A ground-state bootstrap for a spin-½ chain with XXZ and Z terms

Each site n ∈ ℤ has a spin ½, with Pauli matrices Xₙ, Yₙ, Zₙ, and

H = Σₙ [XₙXₙ₊₁Zₙ₊₂ + 2 Zₙ].

Without a trial state, bound ⟨Zₙ⟩ and the energy per site, e, in every translation-invariant ground state.

Bounds are rounded outwards (lower ones down, upper ones up). Widths and percentages come from the printed bounds.

A ground state is stationary and no local operator A can lower its energy, so ⟨[H, A]⟩ = 0 and ⟨A†[H, A]⟩ ≥ 0. Here

[H, Xₙ] = 2i(2Yₙ + Xₙ₋₂Xₙ₋₁Yₙ),
[H, Yₙ] = 2i(−2Xₙ − Xₙ₋₂Xₙ₋₁Xₙ + Xₙ₋₁ZₙZₙ₊₁ + ZₙXₙ₊₁Zₙ₊₂),
[H, Zₙ] = 2i(−Xₙ₋₁YₙZₙ₊₁ − YₙXₙ₊₁Zₙ₊₂).

A semidefinite program over locally translation-invariant density matrices on four spins gives only ⟨Zₙ⟩ ≥ −1. Each line adds one equation, or the real part of one inequality, rescaled and with its strings translated to the origin. It was picked for its gain and brevity, from up to 12 violated ones tried at that step. Its value at the previous optimum and the program's new bound follow. Any last steps that gained almost nothing are left out.
- A = Z₁Y₂X₃: ⟨Y₁Z₂Y₃ − 2Z₁X₂X₃ + 2Z₁Y₂Y₃ + Z₁Z₂Z₄⟩ = 0 (was −1.00), and now ⟨Zₙ⟩ ≥ −0.953.
- A = Z₁Y₂X₄: ⟨Z₁X₂X₄ − Z₁Y₂Y₄⟩ = 0 (was −0.13), and now ⟨Zₙ⟩ ≥ −0.950.

Starting afresh from ⟨Zₙ⟩ ≤ 1:
- A = X₁X₂ − iY₁X₂ − Y₁Y₂: ⟨10Z₁ + X₁X₂ + 4Z₁Z₂ + 3X₁X₂Z₃ + X₁X₂Z₄ + X₁X₂Z₃Z₄⟩ ≤ −4 (was 14.00), and now ⟨Zₙ⟩ ≤ 0.036.
- A = X₂ − 2Z₁X₂ + 2iZ₁Y₂: ⟨10Z₁ − 8Z₁Z₂ + 9X₁X₂Z₃⟩ ≤ −16 (was 3.33), and now ⟨Zₙ⟩ ≤ −0.495.
- A = Z₁X₂ − iZ₁Y₂: ⟨2Z₁ + X₁X₂Z₃⟩ ≤ −2 (was −1.58), and now ⟨Zₙ⟩ ≤ −0.777.
- A = Z₁Y₂X₃: ⟨Y₁Z₂Y₃ − 2Z₁X₂X₃ + 2Z₁Y₂Y₃ + Z₁Z₂Z₄⟩ = 0 (was 1.00), and now ⟨Zₙ⟩ ≤ −0.832.

Starting afresh from e ≤ 2.122:
- A = X₁X₂ − 2iX₁Y₂ − 2Y₁Y₂: ⟨26Z₁ + 6X₁X₂ + 12Z₁Z₂ + 13X₁X₂Z₃ + 2X₁X₂Z₄ + 2X₁X₂Z₃Z₄ + 4Z₁X₂X₃Z₄⟩ ≤ −12 (was 42.05), and now e ≤ 0.001.
- A = X₂ − 2Z₁X₂ + 2iZ₁Y₂: ⟨10Z₁ − 8Z₁Z₂ + 9X₁X₂Z₃⟩ ≤ −16 (was 8.00), and now e ≤ −1.666.
- A = Z₁X₂ − iZ₁Y₂: ⟨2Z₁ + X₁X₂Z₃⟩ ≤ −2 (was −1.67), and now e ≤ −1.999.

The state may be averaged over complex conjugation and over the Pauli strings that commute with H, which settles many equations. With the remaining ones that fit the window (for single strings A within it), and the inequalities of all A on k adjacent spins, the bounds are as follows. Widths are those of e, relative to the estimate |e| ≈ 2.1166 from the trial state below.

spins | k | equations | ⟨Zₙ⟩ | e | width / |e| | time
3 | 1 | 0 | −1 to −0.247 | −2.155 to −1.443 | 34% | 0.08 s
4 | 2 | 4 | −0.950 to −0.890 | −2.122 to −2.042 | 3.8% | 0.09 s
5 | 3 | 18 | −0.9492 to −0.9480 | −2.1167 to −2.1149 | 0.085% | 0.8 s
6 | 3 | 77 | −0.94907 to −0.94822 | −2.1167 to −2.1150 | 0.080% | 9 s

A matrix-product state of bond dimension 16 has ⟨Zₙ⟩ = −0.94897 and proves e ≤ −2.1166. On six spins:

conditions | ⟨Zₙ⟩
equations only | −0.94907 to 0.950
equations, k = 1 | −0.94907 to −0.848
equations, k = 2 | −0.94907 to −0.916
equations, k = 3 | −0.94907 to −0.94822
e ≤ −2.1166 only | −0.9496 to −0.9483
equations, k = 3, e ≤ −2.1166 | −0.94898 to −0.94895

The interval from commutators, of width 0.00085, is 1.5 times narrower than the one from the trial energy, of width 0.0013. Without a trial state, the best bounds are −0.94907 ≤ ⟨Zₙ⟩ ≤ −0.94822 and −2.1167 ≤ e ≤ −2.1150. They come from the first table's row for six spins. The programs' certificates are not printed.